Limits on short-range order in an alloy on the stacked triangular lattice

The infinite stacked triangular lattice consists of the integer points (x, y, z), with metric R² = x² + xy + y² + 2z². A fraction θ of the sites hold solute atoms (n = 1), and the rest host atoms (n = 0). Each symmetry class of pairs has a mean P = ⟨nᵢnⱼ⟩ and a Warren–Cowley parameter α = (P − θ²)/(θ − θ²).

class | R² | example | pairs per site
1 | 1 | (0,0,0) to (1,0,0) | 3
2 | 2 | (0,0,0) to (0,0,1) | 1
3 | 3 | (0,0,0) to (1,0,1), Δz = ±1 | 6
3′ | 3 | (0,0,0) to (1,1,0), Δz = 0 | 3

Bound α₃′ from both sides, over all arrangements with (θ, α₁, α₂, α₃) = (1/4, 0.15, −0.25, −0.3), (2/5, 0.25, 0.35, 0.4), (1/4, −0.15, 0.35, −0.25), (1/2, 0.05, −0.5, −0.3) or (2/5, 0.2, 0.8, 0.3).

An inequality that holds in every state of a small cluster can be averaged over all the cluster's symmetry images. That makes it a linear constraint on the moments (θ, P₁, P₂, P₃, P₃′) in any configuration, periodic or not. Below, a, b, c, … are the values on a cluster's sites, in order, and brackets give the classes of their pairs. Coexisting domains of periodic structures attain any weighted mean of their moments.

For (1/4, 0.15, −0.25, −0.3), P = (1 + 3α)/16.
Trivially P₁ ≥ 0, so α₁ ≥ −1/3. Let I be solute atoms only where 2x − 2y + 3z ≡ 0 mod 6 (6-site cell, space group P6/mmm), with moments (1/6, 0, 0, 0, 1/6). Let II be solute atoms only where x − y + z ≡ 0 mod 3 (3-site cell, space group R-3m), with moments (1/3, 0, 0, 1/6, 1/3). The mixture (1/2) I + (1/2) II attains it.
On the pair a (0,0,0), b (1,0,0) [in class 1], L₁ = ⟨b(1−a)⟩ = θ − P₁ ≥ 0.
P₁ = θ − L₁ ≤ 1/4, so α₁ ≤ 1. Let III be the pure host, with moments (0, 0, 0, 0, 0). Let IV be the pure solute, with moments (1, 1, 1, 1, 1). The mixture (3/4) III + (1/4) IV attains it.

Now fix α₁ = 0.15, so that P₁ = 29/320.
Trivially P₂ ≥ 0, so α₂ ≥ −1/3. Let V be solute atoms only at (0,0,0), (0,1,1), (0,2,1), with periods (2,−1,−1), (1,1,1), (1,−2,1) (9-site cell, space group R3m), with moments (1/3, 1/9, 0, 1/9, 0). Let VI be solute atoms only where z ≡ 0 mod 2 (2-site cell, space group P6/mmm), with moments (1/2, 1/2, 0, 0, 1/2). The mixture (167/640) III + (459/640) V + (7/320) VI attains it.
On (0,0,0), (0,0,1) [in class 2], L₂ = ⟨b(1−a)⟩ = θ − P₂ ≥ 0.
P₂ = θ − L₂ ≤ 1/4, so α₂ ≤ 1. Let VII be solute atoms only where x − y ≡ 0 mod 3 (3-site cell, space group P6/mmm), with moments (1/3, 0, 1/3, 0, 1/3). The mixture (69/160) III + (153/320) VII + (29/320) IV attains it.

Now fix α₂ = −0.25, so that P₁ = 29/320 and P₂ = 1/64.
Trivially P₃ ≥ 0, so α₃ ≥ −1/3. Let VIII be solute atoms only where 2x − 2y + 3z ≡ 0, 2 mod 6 (6-site cell, space group P6/mmm), with moments (1/3, 1/6, 0, 0, 1/3). The mixture (189/320) I + (3/64) VII + (87/320) VIII + (29/320) VI attains it.
On the triangle a (0,0,0), b (0,1,0), c (1,0,1) [ab in class 1; ac, bc in 3], the integer N = a+b−c has ⟨N⟩ = θ and ⟨N²⟩ = 3θ + 2P₁ − 4P₃, so N(N−1) ≥ 0 gives L₃ = θ + P₁ − 2P₃ ≥ 0.
P₃ = (θ + P₁ − L₃)/2 ≤ 109/640, so α₃ ≤ 23/40. Let IX be solute atoms only where y + z ≡ 0 mod 2 (2-site cell, space group Immm), with moments (1/2, 1/6, 0, 1/3, 1/6). The mixture (81/160) III + (9/320) II + (9/20) IX + (1/64) IV attains it.

Now fix α₃ = −0.3, so that P₁ = 29/320, P₂ = 1/64 and P₃ = 1/160.
On the centred triangle a (1,−1,0), b (−1,0,0), c (0,0,0), d (0,1,0) [ac, bc, cd in 1; ab, ad, bd in 3′], N = a+b−c+d has ⟨N⟩ = 2θ and ⟨N²⟩ = 4θ − 6P₁ + 6P₃′, so N(N−1) ≥ 0 gives L₄ = θ − 3P₁ + 3P₃′ ≥ 0.
P₃′ = (3P₁ + L₄ − θ)/3 ≥ 7/960, so α₃′ ≥ −53/180. Let X be solute atoms only where y + 2z ≡ 0 mod 4 (4-site cell, space group Cmmm), with moments (1/4, 1/12, 0, 0, 0). Let XI be solute atoms only where y ≡ 0 mod 3 (3-site cell, space group Cmmm), with moments (1/3, 1/9, 1/3, 1/9, 0). Let XII be solute atoms only where y + 3z ≡ 0, 1 mod 6 (6-site cell, space group Imma), with moments (1/3, 2/9, 0, 0, 1/9). Let XIII be solute atoms only where y ≡ 0, 1 mod 4 (4-site cell, space group Pmma), with moments (1/2, 1/3, 1/2, 1/3, 1/6). The mixture (3/80) III + (69/80) X + (3/80) XI + (9/160) XII + (1/160) XIII attains it.
On (0,0,0), (1,1,0) [in class 3′], L₅ = ⟨b(1−a)⟩ = θ − P₃′ ≥ 0.
P₃′ = θ − L₅ ≤ 1/4, so α₃′ ≤ 1. Let XIV be solute atoms only where 2x − 2y + 3z ≡ 0, 1, 2 mod 6 (6-site cell, space group P6/mmm), with moments (1/2, 1/6, 0, 1/3, 1/2). The mixture (201/320) I + (3/64) VII + (63/320) VIII + (3/160) XIV + (7/64) VI attains it. These bounds on α₃′ span 97% of a lone pair's range, −1/3 to 1.

For (2/5, 0.25, 0.35, 0.4), P = (4 + 6α)/25, so P₁ = 11/50, P₂ = 61/250 and P₃ = 32/125.
On a (1,−1,0), b (−1,0,0), c (0,0,0), d (0,1,0), e (0,0,1) [ac, bc, cd in 1; ce in 2; ae, be, de in 3; ab, ad, bd in 3′], N = a+b−c+d−e has ⟨N⟩ = θ and ⟨N²⟩ = 5θ − 6P₁ + 2P₂ − 6P₃ + 6P₃′, so N(N−1) ≥ 0 gives L₆ = 2θ − 3P₁ + P₂ − 3P₃ + 3P₃′ ≥ 0.
P₃′ = (3P₁ + 3P₃ + L₆ − 2θ − P₂)/3 ≥ 16/125, so α₃′ ≥ −2/15. The mixture (21/125) III + (18/125) V + (27/125) IX + (57/125) XIII + (2/125) IV attains it.
P₃′ = θ − L₅ ≤ 2/5, so α₃′ ≤ 1. The mixture (69/250) III + (63/250) VII + (36/125) XIV + (3/125) VI + (4/25) IV attains it. These bounds on α₃′ span 68% of a lone pair's range, −2/3 to 1.

For (1/4, −0.15, 0.35, −0.25), P = (1 + 3α)/16, so P₁ = 11/320, P₂ = 41/320 and P₃ = 1/64.
Trivially P₃′ ≥ 0, so α₃′ ≥ −1/3. Let XV be solute atoms only at (0,0,0), with periods (1,0,1), (1,0,−1), (0,2,0) (4-site cell, space group Fmmm), with moments (1/4, 0, 0, 1/12, 0). Let XVI be solute atoms only at (0,0,0), with periods (0,0,1), (2,0,0), (0,2,0) (4-site cell, space group P6/mmm), with moments (1/4, 0, 1/4, 0, 0). The mixture (9/640) III + (21/160) XV + (73/160) XVI + (57/160) X + (27/640) XI attains it.
P₃′ = θ − L₅ ≤ 1/4, so α₃′ ≤ 1. The mixture (3/5) I + (219/640) VII + (3/640) XIV + (5/128) VI + (9/640) IV attains it. These bounds on α₃′ span 100% of a lone pair's range, −1/3 to 1.

For (1/2, 0.05, −0.5, −0.3), P = (1 + α)/4, so P₁ = 21/80, P₂ = 1/8 and P₃ = 7/40.
On a (1,−1,0), b (0,0,0), c (1,0,0), d (2,0,0), e (0,1,0), f (1,1,0), g (0,0,1), k (1,0,1), l (0,1,1), m (1,1,1), add these lines, whose means follow the arrows:
  −3(a + b + d + f + g + m) − 5l − 6(c + e + k) → −41θ
  2(ce + kl) + ab + ac + bc + be + cd + cf + df + ef + gk + gl + km + lm → 16P₁
  2(ck + el) + bg + fm → 6P₂
  2(cl + ek) + ag + ak + bk + bl + cg + cm + dk + dm + eg + em + fk + fl → 16P₃
  ad + ae + de → 3P₃′
Over 2¹⁰ states the least sum is −12, so L₇ = 12 − 41θ + 16P₁ + 6P₂ + 16P₃ + 3P₃′ ≥ 0.
P₃′ = (41θ + L₇ − 12 − 16P₁ − 6P₂ − 16P₃)/3 ≥ 1/4, so α₃′ ≥ 0. Let XVII be solute atoms only where x − y + 3z ≡ 0, 1, 3 mod 6 (6-site cell, space group Imm2), with moments (1/2, 1/6, 1/3, 1/6, 7/18). Let XVIII be solute atoms only where y + 2z ≡ 0, 1 mod 4 (4-site cell, space group Cmcm), with moments (1/2, 1/3, 0, 1/6, 1/6). The mixture (1/20) IX + (3/8) XVII + (23/40) XVIII attains it.
P₃′ = θ − L₅ ≤ 1/2, so α₃′ ≤ 1. Let XIX be solute atoms only where 2x − 2y + 3z ≡ 0, 1, 3 mod 6 (6-site cell, space group P-6m2), with moments (1/2, 1/6, 1/3, 1/6, 1/2). The mixture (27/80) XIV + (3/8) XIX + (23/80) VI attains it. These bounds on α₃′ span 50% of a lone pair's range, −1 to 1.

For (2/5, 0.2, 0.8, 0.3), P = (4 + 6α)/25, so P₁ = 26/125, P₂ = 44/125 and P₃ = 29/125.
On the sites of L₇, add:
  3k + 2l + g + m → 7θ
  2ce + ab + ac + bc + be + cd + cf + df + ef + gk + gl + kl + km + lm → 15P₁
  −(bg + fm) − 2(ck + el) → −6P₂
  −(ag + bk + bl + cg + cm + dm + eg + em + fk + fl) − 2(ak + cl + dk + ek) → −18P₃
  ad + ae + de → 3P₃′
Over 2¹⁰ states the least sum is 0, so L₈ = 7θ + 15P₁ − 6P₂ − 18P₃ + 3P₃′ ≥ 0.
P₃′ = (6P₂ + 18P₃ + L₈ − 7θ − 15P₁)/3 ≥ 46/375, so α₃′ ≥ −7/45. Let XX be solute atoms only at (0,0,0), (2,0,0), (0,1,0), (1,2,0), (0,0,1), (1,0,1), (2,1,1), (0,2,1), with periods (0,0,2), (3,0,0), (0,3,0) (18-site cell, space group P6₃/mcm), with moments (4/9, 1/9, 1/9, 5/18, 1/3). The mixture (11/125) III + (36/125) XI + (18/125) XX + (12/25) XIII only reaches −2/15.
P₃′ = θ − L₅ ≤ 2/5, so α₃′ ≤ 1. The mixture (27/125) III + (18/125) II + (54/125) VII + (26/125) IV attains it. These bounds on α₃′ span 69% of a lone pair's range, −2/3 to 1.

The searches whose results were kept took 0.6 s, with candidate clusters and inequalities already listed.